Blume–Capel model on the square bilayer, with J₁, J₁′, J₂, h and D

The infinite square bilayer consists of the integer points (x, y, z) with z = 0 or 1, with metric R² = x² + y² + z². Each site has a spin S = 0 or ±1, and H = Σ J SᵢSⱼ + Σ D Sᵢ² − Σ h Sᵢ, counting each pair once, with couplings labelled by symmetry class.

class | R² | example | pairs per site
1 | 1 | (0,0,0) to (1,0,0), Δz = 0 | 2
1′ | 1 | (0,0,0) to (0,0,1), Δz = ±1 | 1/2
2 | 2 | (0,0,0) to (1,0,1), Δz = ±1 | 2

Bound the ground-state energy per site, E₀, for (J₁, J₁′, J₂, h, D) = (10, −10, −4, 33, 16), (6, 2, 3, 29, 6), (4, 3, 2, 26, 2) and (4, 2, 2, 5, 2).

With spatial averages M = ⟨S⟩, Q = ⟨S²⟩ and C = ⟨SᵢSⱼ⟩, the energy per site is E = 2J₁C₁ + (1/2)J₁′C₁′ + 2J₂C₂ − hM + DQ. An inequality that holds in every state of a small cluster can be averaged over all the cluster's symmetry images. That makes it a linear constraint on these moments in any configuration, periodic or not. Below, a, b, c, … are the values on a cluster's sites, in order, and brackets give the classes of their pairs. Each step adds a constraint that the last optimum violates, and minimizes E again. The steps were picked from a wider search, with the final certificate known.

For (10, −10, −4, 33, 16), E = −33M + 16Q + 20C₁ − 5C₁′ − 8C₂. Term by term, E ≥ −66 at the moments (M, Q, C₁, C₁′, C₂) = (1, 0, −1, 1, 1).
On the site a (0,0,0), the integer N = a has ⟨N⟩ = M and ⟨N²⟩ = Q, so N(N−1) ≥ 0 gives L₁ = −M + Q ≥ 0. It was −1 at the last optimum; now linear programming gives E ≥ −50 at (1, 1, −1, 1, 1).
On (0,0,0), (1,0,0) [in class 1], (a+b)(a+b−1) ≥ 0 gives L₂ = −M + Q + C₁ ≥ 0. It was −1; now E ≥ −30 at (1, 1, 0, 1, 1).
On the sites of L₂, (a+b−1)(a+b−2) ≥ 0 gives L₃ = 1 − 3M + Q + C₁ ≥ 0. It was −1; now E ≥ −47/2 at (1/2, 1, −1/2, 1, 1).
On the sites of L₂, −a − b + ab ≥ −1 in all 3² states, so L₄ = 1 − 2M + C₁ ≥ 0. It was −1/2; now E ≥ −43/2 at (1/2, 1/2, 0, 1, 1).
On (0,0,0), (1,0,1) [in class 2], (a−b)(a−b−1) ≥ 0 gives L₅ = Q − C₂ ≥ 0. It was −1/2; now E ≥ −35/2 at (1/2, 1/2, 0, 1, 1/2).
On (0,0,0), (0,0,1) [in class 1′], (a−b)(a−b−1) ≥ 0 gives L₆ = Q − C₁′ ≥ 0. It was −1/2; now E ≥ −17 at (0, 1, −1, 1, 1).
On the right triangle a (0,0,0), b (1,0,0), c (0,0,1) [ab in class 1; ac in 1′; bc in 2], (a+b−c)(a+b−c−1) ≥ 0 gives L₇ = −M + 3Q + 2C₁ − 2C₁′ − 2C₂ ≥ 0. It was −3; now E ≥ −25/2 at (1/2, 1/2, 0, 0, 1/2).
The certificate is E + 25/2 = 3L₁ + (5/2)L₂ + (25/2)L₄ + 3L₅ + (5/2)L₇, in which no term is negative. From above, a search of periodic cells suggests S = +1 where x + y + z ≡ 0 mod 2; otherwise S = 0 (4-site cell). Per cell SᵢSⱼ sums to 0 over 8, 0 over 2 and 4 over 8 pairs, which matches the optimum, so E₀ = −25/2.
Relative to the ordering energy (a uniformly random configuration’s energy minus this one’s), 32/3 + 25/2 = 139/6, the gap went 231%, 162%, 76%, 47%, 39%, 22%, 19%, 0, and dropping one constraint reopens it to 11% (L₂), 21% (L₄), 6.5% (L₅) or 19% (L₇). Dropping just L₁ costs nothing. For general couplings the multipliers are (4J₂ + 2h + 2D − 8J₁ − J₁′)/4 on L₁, (4J₁ + J₁′ + 2J₂ − h + D)/2 on L₂, (h − 2J₂ − D)/2 on L₄, (J₁′ − 4J₂)/2 on L₅ and −J₁′/4 on L₇. Varying D alone, the proof holds for 11 ≤ D ≤ 41. Below 11 the structure is beaten by S = +1 everywhere, with moments (1, 1, 1, 1, 1).

For (6, 2, 3, 29, 6), E = −29M + 6Q + 12C₁ + C₁′ + 6C₂. With L₁ to L₇, E ≥ −37/2 at (1/2, 1/2, 0, −1, −1).
On the sites of L₅, (a+b)(a+b−1) ≥ 0 gives L₈ = −M + Q + C₂ ≥ 0. It was −1; now E ≥ −13 at (0, 1, −1, −1, −1).
On the sites of L₇, −3a − 5b − 3c + a² + 3b² + c² + 4ab + 2ac + 4bc ≥ −2 in all 3³ states, so L₉ = 2 − 11M + 5Q + 4C₁ + 2C₁′ + 4C₂ ≥ 0. It was −3; now E ≥ −23/2 at (0, 1, −1, 1/2, −1).
On the sites of L₇, −a − 2b − c + 2b² + 2ab + ac + 2bc ≥ −1 in all 3³ states, so L₁₀ = 1 − 4M + 2Q + 2C₁ + C₁′ + 2C₂ ≥ 0. It was −1/2; now E ≥ −34/3 at (1/3, 1, −1/3, 1/3, −2/3).
On the sites of L₅, −a − b + ab ≥ −1 in all 3² states, so L₁₁ = 1 − 2M + C₂ ≥ 0. It was −1/3; now E ≥ −45/4 at (1/4, 3/4, −1/2, 1/2, −1/2).
The certificate is E + 45/4 = (15/4)L₂ + (25/4)L₄ + (1/4)L₉ + (1/2)L₁₀ + 4L₁₁. Take S = −1 at (0,0,1); S = 0 at (0,0,0); otherwise S = +1, with periods (1,1,0), (1,−1,0) (4-site cell). Per cell SᵢSⱼ sums to −4 over 8, 1 over 2 and −4 over 8 pairs, which matches the optimum, so E₀ = −45/4.
Relative to the ordering energy, 4 + 45/4 = 61/4, the gap went 48%, 11%, 1.6%, 0.55%, 0, and dropping one constraint reopens it to 20% (L₄), 1.6% (L₉), 1.6% (L₁₀) or 0.55% (L₁₁). Dropping just L₂ costs nothing. The simpler choice of S = +1 everywhere has moments (1, 1, 1, 1, 1), so the certificate's nonzero terms are L₂ = 1, L₉ = 6 and L₁₀ = 4, and it lies (15/4)·1 + (1/4)·6 + (1/2)·4 = 29/4 above the lower bound.

For (4, 3, 2, 26, 2), E = −26M + 2Q + 8C₁ + (3/2)C₁′ + 4C₂. With L₁ to L₁₁, E ≥ −27/2 at (1, 1, 1, −1, 1).
On the sites of L₆, (a+b−1)(a+b−2) ≥ 0 gives L₁₂ = 1 − 3M + Q + C₁′ ≥ 0. It was −2; now E ≥ −261/22 at (5/11, 1, −1/11, −7/11, −1/11).
On the square a (0,0,0), b (1,0,0), c (0,0,1), d (1,0,1) [ab, cd in 1; ac, bd in 1′; ad, bc in 2], N = a+b+c+d has ⟨N⟩ = 4M and ⟨N²⟩ = 4Q + 4C₁ + 4C₁′ + 4C₂, so (N−2)(N−3) ≥ 0 gives L₁₃ = 3 − 10M + 2Q + 2C₁ + 2C₁′ + 2C₂ ≥ 0. It was −13/11; now E ≥ −45/4 at (3/4, 3/4, 1/2, 1/2, 1/2).
The certificate is E + 45/4 = (1/2)L₁ + (13/2)L₄ + (5/2)L₁₁ + (3/4)L₁₃. Take S = +1 where x + y ≡ 0 mod 2; otherwise S = 0 (4-site cell). Per cell SᵢSⱼ sums to 0 over 8, 1 over 2 and 0 over 8 pairs, and the moments are (1/2, 1/2, 0, 1/2, 0), so E₀ = −45/4.
Relative to the ordering energy, 4/3 + 45/4 = 151/12, the gap went 18%, 4.9%, 0, and dropping one constraint reopens it to 24% (L₄), 14% (L₁₁) or 4.9% (L₁₃). Dropping just L₁ costs nothing. In this structure (0,1,0) and its periodic copies can each change at no cost, and no two share a term, so the residual entropy is at least (1/4) ln 2 per site.

For (4, 2, 2, 5, 2), E = −5M + 2Q + 8C₁ + C₁′ + 4C₂. With L₁ to L₁₃, E ≥ −9 at (0, 1, −1, 1, −1).
The certificate is E + 9 = (5/4)L₁₀ + (1/2)(1 − Q) + (11/2)(1 + C₁) + (1/4)(1 − C₁′) + (3/2)(1 + C₂). Take S = −1 where x + y ≡ 0 mod 2; otherwise S = +1 (4-site cell). Per cell SᵢSⱼ sums to −8 over 8, 2 over 2 and −8 over 8 pairs, which matches the optimum, so E₀ = −9.
Relative to the ordering energy, 4/3 + 9 = 31/3, dropping one constraint reopens the gap to 6.2% (L₁₀). For general couplings the multipliers are h/4 on L₁₀, (h − 2D)/2 on (1 − Q), (4J₁ − h)/2 on (1 + C₁), (h − 2J₁′)/4 on (1 − C₁′) and (4J₂ − h)/2 on (1 + C₂). Varying h alone, the proof holds for 4 ≤ h ≤ 8.

The searches whose results were kept took 0.3 s.